A screened interlayer exciton

For layers 0.5 apart with screening length r₀ = 10, the attraction is modelled as v = ∫₀^∞ e^(−t) dt/√(r² + 0.25 + 100t²). In excitonic units the relative motion in the continuum plane has H = −½∇² + V, with V = −v. Enclose E, the second level with angular momentum m = 2.

Bounds are rounded outwards (lower ones down, upper ones up), and coefficients so as to lower each tangent and raise the parabola. Gaps and percentages come from the printed numbers.

On radial functions, with measure r dr, H = −½(d²/dr² + (1/r)d/dr) + 2/r² + V. Near 0, v ≈ 0.3159, and far out v ≈ 1/r − (801/8)/r³. Since V ≥ −1/r, the Coulomb level with one node, n = 7/2, gives E ≥ −1²/(2·3.5²) = −2/49. V is convex in 1/r, so it lies above its tangent at r = 17, −0.00966 − 0.6918/r. Hence E ≥ −0.00966 − 0.6918²/(2·3.5²) ≥ −0.0292. V is concave in r², so it lies below the parabola −0.04486 + 0.0000154r² that touches at r = 30. Its frequency is ω = √0.0000308, so E ≤ −0.04486 + 5ω ≤ −0.01711.

Some values, each from the unrounded v:
r | r·v | V | tangent | parabola
0.8 | 0.205 | −0.256 | −0.874 | −0.0449
3 | 0.466 | −0.155 | −0.240 | −0.0447
6 | 0.635 | −0.106 | −0.125 | −0.0443
10 | 0.754 | −0.0754 | −0.0788 | −0.0433
20 | 0.881 | −0.0440 | −0.0443 | −0.0387
30 | 0.930 | −0.0310 | −0.0327 | −0.0310
40 | 0.955 | −0.0239 | −0.0270 | −0.0202
60 | 0.977 | −0.0163 | −0.0212 | 0.0106
100 | 0.991 | −0.00991 | −0.0166 | 0.109

Temple's E ≥ ⟨H⟩ − variance/(ρ − ⟨H⟩) needs a floor ρ under all but two levels of m = 2. The tangent at r = 26, with n = 9/2, gives −0.00443 − 0.8001²/(2·4.5²) ≥ −0.02024. That is used as ρ.

Lehmann's and Ritz's bounds from r² (1 + αr)exp(−αr), with a geometric sequence of α chosen afresh in each row. The moments (uncertified) are Ritz's, and the variance is that of the mixture with the highest Temple bound. Gaps are relative to the binding at the best upper bound.
functions | first α | ratio | ⟨r⟩ | ⟨v⟩ | variance | lower | upper | gap/binding | seconds, given the α
2 | 0.2 | 1.2 | 25.7 | 0.0421 | 1.7e-7 | −0.025805 | −0.025773 | 0.0012 | 0.01
3 | 0.2 | 1.3 | 25.1 | 0.0430 | 1.1e-7 | −0.025807 | −0.025787 | 7.8e-4 | 0.01
4 | 0.2 | 1.3 | 25.1 | 0.0429 | 2.7e-8 | −0.0257918 | −0.0257879 | 1.5e-4 | 0.02
6 | 0.2 | 1.2 | 25.0 | 0.0430 | 1.1e-8 | −0.0257908 | −0.0257893 | 5.8e-5 | 0.02
9 | 0.09 | 1.3 | 25.0 | 0.0430 | 8.0e-11 | −0.025789541 | −0.025789526 | 5.8e-7 | 0.03

So −0.025789541 ≤ E ≤ −0.025789526. Half of the variance comes from r < 33 with two functions, and from r < 2.7 with 9. Relative to the binding energy, the earlier lower bounds fall short of the best upper one by 58% (Coulomb) and 13% (tangent).

Some low levels:
m, level | tangent | parabola | lower | upper
0, 1 | −0.1572 | −0.103 | −0.127824 | −0.127823
1, 1 | −0.0748 | −0.0567 | −0.068263 | −0.068262
0, 2 | −0.0748 | −0.0357 | −0.054002 | −0.053999
2, 1 | −0.04458 | −0.0357 | −0.042172 | −0.042171
1, 2 | −0.04458 | −0.024 | −0.036888 | −0.036887
0, 3 | −0.04458 | −0.01711 | −0.030898 | −0.030894
So 2p lies at least 0.0142 below 2s, with which 1/r makes it degenerate. The first two s levels' upper bounds give binding energies in the ratio 2.4, against 9 for 1/r.